Two-sided bounds on the π ionization energies of all-trans-dodecahexaene

All-trans-dodecahexaene, C₁₂H₁₄, has the SMILES C=C/C=C/C=C/C=C/C=C/C=C, whose order numbers its heavy atoms. It is held planar, with these (y, z) in Å and their images under (y, z) → (−y, −z): C1 (−0.25, 6.78), C2 (0.38, 5.59), C3 (−0.29, 4.31), C4 (0.35, 3.11), C5 (−0.31, 1.84), C6 (0.33, 0.64), H on C1 (−1.34, 6.85), H on C1 (0.29, 7.72). The other hydrogens lie on the outer bisectors, with C–H = 1.09 Å. Ĥ is the Coulomb Hamiltonian of 8 of its 12 valence π electrons (78 electrons in all are frozen) in 8 orbitals: π₃² π₄² π₅² π₆² of Hartree–Fock (RHF) in 6-31G, and the lowest 4 of the 6 virtual π combinations closest to the STO-3G space. Its rounded integrals define a finite-basis problem, not the continuum one. Energies are in eV, with totals counted from E(RHF) = −462.303 Eh. The Fock levels are π₃ −11.54 (15% each on C11 and C2), π₄ −10.20 (14% each on C1 and C12), π₅ −8.47 (15% each on C1 and C12), π₆ −6.66 (13% each on C5 and C8), π₇ 3.15 (13% each on C5 and C8), π₈ 5.37 (14% each on C4 and C9), π₉ 7.62 and π₁₀ 9.50 (15% each on C11 and C2). Percentages are uncertified weights of orbitals on atoms and, below, of vectors in excitations i → a of the RHF determinant (only the largest are listed).

ψ is the lowest of 900 ¹Ag states (in C₂h). Bound the vertical ionization energies I₁ ≤ I₂ ≤ …, counted within each symmetry, to ²Bg and ²Au states of C₁₂H₁₄⁺ in the same orbitals, with trial spaces of up to n + 1 holes and n particles (1h, 2h1p, …) and sharp floors under higher levels. Bounds are rounded outwards. Widths are taken from the printed bounds; other table entries, intermediate steps and diagnostics use unrounded values.

As exceptions, the intervals for I + ε and comparisons between bounds come from the printed numbers. In the tables, the Ritz value θ₁ is an upper bound, and so is rounded up.

A converged Temple bound fixes ψ's energy at −1.8855. Counted from there, Ritz values θ_j are upper bounds on I_j. Let W be the Gram matrix of their residuals, with W₁₁ = σ₁². Let β_m be level m + 1, rounded down after an untimed diagonalization and proved by a Cholesky factorization, so that I_(m+1) ≥ β_m. If θ_m < β_m, the eigenvalues of the m×m matrix θ_j δ_jk − W_jk/√((β_m − θ_j)(β_m − θ_k)) are lower bounds on I₁ to I_m (Lehmann; Temple for m = 1).

²Bg has 1176 states, beginning with 87% π₆ hole, 73% π₄ hole, 36% π₆² → π₈ and 58% π₅ π₆ → π₇, and β₁ = 9.94, β₂ = 12.22 and β₃ = 13.22. The bare π₆ hole has θ = 6.656 + 1.885, and 24% of its variance is from 2h1p terms; its largest part is 7.8% π₅ π₆ → π₇. At 3h2p, θ₁ = 6.788, θ₂ = 10.139, W₁₁ = 3.410, W₂₂ = 4.486 and |W₁₂| = 0.2697. Temple gives I₁ ≥ 6.788 − 3.410/(9.94 − 6.788) ≈ 5.70. For m = 2 the diagonal is 6.788 − 3.410/5.432 = 6.16 and 10.139 − 4.486/2.081 = 7.98, and the coupling 0.2697/√(5.432×2.081) = 0.0802, so I₁ ≥ 6.15 and I₂ ≥ 7.98.
space | size | ms | θ₁ | σ₁ | I₁ ≥ (m = 1) | I₁ ≥ (m = 2) | I₁ ≥ (m = 3) | I₂ without β₁
1h | 2 | 2 | 8.55 | 5.53 | −13.33 | −190 | – | [0.23, 12.09]
2h1p | 34 | 2 | 7.88 | 4.75 | −3.09 | −10.72 | – | [2.67, 11.23]
3h2p | 206 | 4 | 6.79 | 1.85 | 5.70 | 6.15 | −16.91 | [7.98, 10.14]
4h3p | 588 | 21 | 6.72 | 1.24 | 6.24 | 6.43 | 6.48 | [9.42, 10.00]
5h4p | 970 | 88 | 6.679 | 0.272 | 6.656 | 6.665 | 6.667 | [9.901, 9.947]
6h5p | 1142 | 140 | 6.6777 | 0.134 | 6.6721 | 6.6743 | 6.6748 | [9.9362, 9.9437]
At 4h3p, m = 3 is 2.0 times as tight as Temple. At 3h2p, m = 3 is 22 times looser than Temple.

²Au has 1176 states, beginning with 80% π₅ hole, 64% π₆² → π₇, 72% π₃ hole and 27% π₅² → π₇, and β₁ = 10.66, β₂ = 11.08 and β₃ = 13.16. The bare π₅ hole has θ = 8.475 + 1.885, and 17% of its variance is from 2h1p terms; its largest part is 7.4% π₄ π₅ π₆ → π₇ π₉. At 3h2p, Temple gives I₁ ≥ 8.575 − 1.947²/(10.66 − 8.575) ≈ 6.75.
space | size | ms | θ₁ | σ₁ | I₁ ≥ (m = 1) | I₁ ≥ (m = 2) | I₁ ≥ (m = 3) | I₃ without β₂
1h | 2 | 2 | 10.37 | 5.31 | −83.67 | – | – | –
2h1p | 34 | 2 | 9.67 | 4.70 | −12.51 | – | −19.43 | [3.34, 12.46]
3h2p | 206 | 4 | 8.58 | 1.95 | 6.75 | – | 2.76 | [8.46, 11.40]
4h3p | 588 | 20 | 8.48 | 1.27 | 7.73 | 5.96 | 8.12 | [10.16, 11.16]
5h4p | 970 | 87 | 8.431 | 0.313 | 8.386 | 8.377 | 8.408 | [11.003, 11.094]
6h5p | 1142 | 140 | 8.4287 | 0.147 | 8.4189 | 8.4204 | 8.4240 | [11.071, 11.090]
At 6h5p, m = 3 is 2.1 times as tight as Temple. At 4h3p, m = 2 is 3.4 times looser than Temple.

The best bounds, including those from β, compare with Koopmans' theorem (ε is the Fock level, as rounded) as follows, for the distinct tabulated levels enclosed to within 2 eV:
state | largest part | I | width/I | Koopmans' −ε | I + ε
1 ²Bg | 87% π₆ hole | [6.6748, 6.6777] | 0.043% | 6.66 | [0.0148, 0.0177]
1 ²Au | 80% π₅ hole | [8.4240, 8.4287] | 0.056% | 8.47 | [−0.0460, −0.0413]
2 ²Bg | 73% π₄ hole | [9.94, 9.9437] | 0.037% | 10.20 | [−0.2600, −0.2563]
3 ²Au | 72% π₃ hole | [11.08, 11.090] | 0.090% | 11.54 | [−0.460, −0.450]